Delsarte–Yudin and Cohn–Woo three-point bounds for 8 particles on the sphere S² with the Riesz repulsion 1/r⁵

N = 8 classical particles lie on the unit sphere in ℝ³, and r is the chord between two. The energy E sums 1/r⁵ over all 28 pairs, and E₀ is its minimum.

Bounds are rounded outwards (lower ones down, upper ones up). The percentages that pairs and triples leave or close come from the printed bounds.

With t = x·y = 1 − r²/2, a pair has f(t) = 1/(2 − 2t)^(5/2). The zonal polynomials of S² are P₁ = t, P₂ = (3t² − 1)/2, P₃ = (5t³ − 3t)/2, P₄ = (35t⁴ − 30t² + 3)/8, … By the addition theorem, each structure factor S_k = 1 + (1/4) Σ_pairs P_k(t) is a sum of squares. For h = Σ c_k P_k,
E = 32 c₀ − 4 h(1) + Σ_pairs (f − h) + 4 Σ_(k≥1) c_k S_k,
so E₀ ≥ 32 c₀ − 4 h(1) if h ≤ f and c₁, c₂, … ≥ 0.

Where should h touch f? The uniform moments are ⟨t^j⟩ = 0, 1/3, 0, 1/5, … If S₁ to S_m vanished, a particle's 7 partners would have Σ t^j = 8⟨t^j⟩ − 1 = −1, 5/3, −1, 3/5, … up to j = m. Rule m, the Gauss or Radau quadrature for these sums, puts w partners at each root t of a polynomial. As f's derivatives are nonnegative, its Hermite interpolant there is an h ≤ f. Each has c_k ≥ 0, and proves E₀ ≥ 4 Σ w f. The last column is the rule's own 1 + Σ w P_(m+1)(t), which no real configuration can make negative. All entries are calculated from the unrounded t and w.
m | polynomial | t (w) | f(t) | lower bound | S_(m+1)
1 | 7t + 1 | −1/7 (7) | 0.1266 | 3.54 | −2.3
2 | (t + 1)(9t − 1) | −1 (1.6), 1/9 (5.4) | 0.03125, 0.2373 | 5.32 | −1.5
3 | 6t² + 3t − 1 | −0.729 (2.72), 0.229 (4.28) | 0.04499, 0.3384 | 6.286 | 0.78
At m = 4, the rule has a root outside (−1, 1). Rule 3 has S₅ = 3.5, S₆ = 0.32, S₇ = −0.38, S₈ = 1.2, S₉ = 1.1. Imposing S_k ≥ 0 up to k = 16 gives 6.342.

For an explicit h of degree 3, round the nodes to −0.7, −0.7, 0.2, 0.2 (doubled where h is tangent). Calculated unrounded and shown to 4 decimals, f's divided differences are
order 0: 0.0469, 0.0469, 0.3088, 0.3088
order 1: 0.069, 0.291, 0.9651
order 2: 0.2467, 0.7489
order 3: 0.5581
h = 0.0469 + 0.069(t + 0.7) + 0.2467(t + 0.7)² + 0.5581(t + 0.7)²(t − 0.2)
= 0.1614 + 0.5315t + 0.9164t² + 0.5581t³
= 0.4668 + 0.8664 P₁ + 0.6109 P₂ + 0.2232 P₃.
Here f − h = (t + 0.7)²(t − 0.2)² f⁽⁴⁾(ξ)/24 ≥ 0, h(1) = 2.167 and E₀ ≥ 6.26.

Could real particles follow rule 3? Call its shells A, B. The polynomials ℓ_a = Σ ℓ_ak P_k that are 1 on shell a and 0 on the others are 0.2389 − 1.0445 P₁, 0.7611 + 1.0445 P₁. Sums of their products would be uniform averages, so a pair in shell c, at t, would carry 8 Σ ℓ_ak ℓ_bk P_k(t)/n_k − ℓ_a(1)δ_bc − ℓ_b(1)δ_ac triangles with the other sides a and b, where n_k = 1, 3 counts harmonics. The table uses the unrounded t and ℓ.
ab on c | Gram determinant | count
AA on A | −1.367 | −0.052
AB on A | 0.129 | 1.769
BB on A | 0.288 | 2.514
AA on B | 0.129 | 1.122
AB on B | 0.288 | 1.595
BB on B | 0.867 | 1.689
The count is negative for AA on A. About one particle, each of its B partners would see others at azimuthal cosines −0.824 (×1.595), 0.186 (×1.689), so (from the unrounded values) their structure factors on S¹ would start 0, 0, 0.47, 1.05, 3.94, −1.15, first negative at k = 6.

For three distinct particles x, y, z let u = x·y, v = x·z, p = y·z − uv and q = (1 − u²)(1 − v²). The zonal polynomials of the azimuths about x become Q₀ = 1, Q₁ = p, Q₂ = 2p² − q, Q₃ = 4p³ − 3pq, Q₄ = 8p⁴ − 8p²q + q², Q₅ = 16p⁵ − 20p³q + 5pq², … Averaged over triples, M_k[i, j] = 6⟨u^i v^j Q_k⟩ + ⟨u^(i+j) (1 − u²)^k⟩ is positive semidefinite, by the same addition theorem, and the Gram determinant requires q ≥ p². A semidefinite program adds this up to total degree D, and interval arithmetic verifies its bound.
D | moments | nearest shells t (w) with w > 0.06, uncertified | lower bound | seconds
6 | 22 | −0.8 (1.4), −0.66 (1.3), −0.16 (0.4), 0.25 (4) | 6.368 | 0.2
8 | 40 | −0.75 (2.4), −0.39 (0.4), 0.02 (0.3), 0.23 (2.1), 0.28 (1.8) | 6.4375 | 0.4
10 | 66 | −0.78 (2), −0.48 (0.7), −0.14 (0.4), 0.24 (3.3), 0.34 (0.6) | 6.50803 | 1.3
12 | 101 | −0.79 (2), −0.4 (1), 0.2 (2), 0.3 (2) | 6.513841 | 5.6

The best of 1000 numerical descents has, numerically, the point group D4d and the same distances around every particle. Its pairs lie at t = −0.794 (×8), −0.405 (×4), 0.199 (×8), 0.298 (×8), where f = 0.04099, 0.07559, 0.3078, 0.4276 (at the unrounded t). Its verified energy gives 6.513841 ≤ E₀ ≤ 6.513843. Pairs alone leave 2.6% of the upper bound. Triples close 15.1% of that at D = 6, 55.6% at D = 8, 96.6% at D = 10 and over 99.9% at D = 12, leaving 3.1×10⁻⁵%.

At D = 10 the gain over pairs (uncertified) falls to 82% without q ≥ p², 95% without M₀, 44% without M₁, 40% without M₂ and 61% without M₄. It stays above 95% without any one of M₃ and M₅. At D = 12, no pair's slack can exceed the gap, so interval bounds on it show that a ground state has every r in [1.181, 1.19], [1.26, 1.271], [1.669, 1.683] or [1.891, 1.897].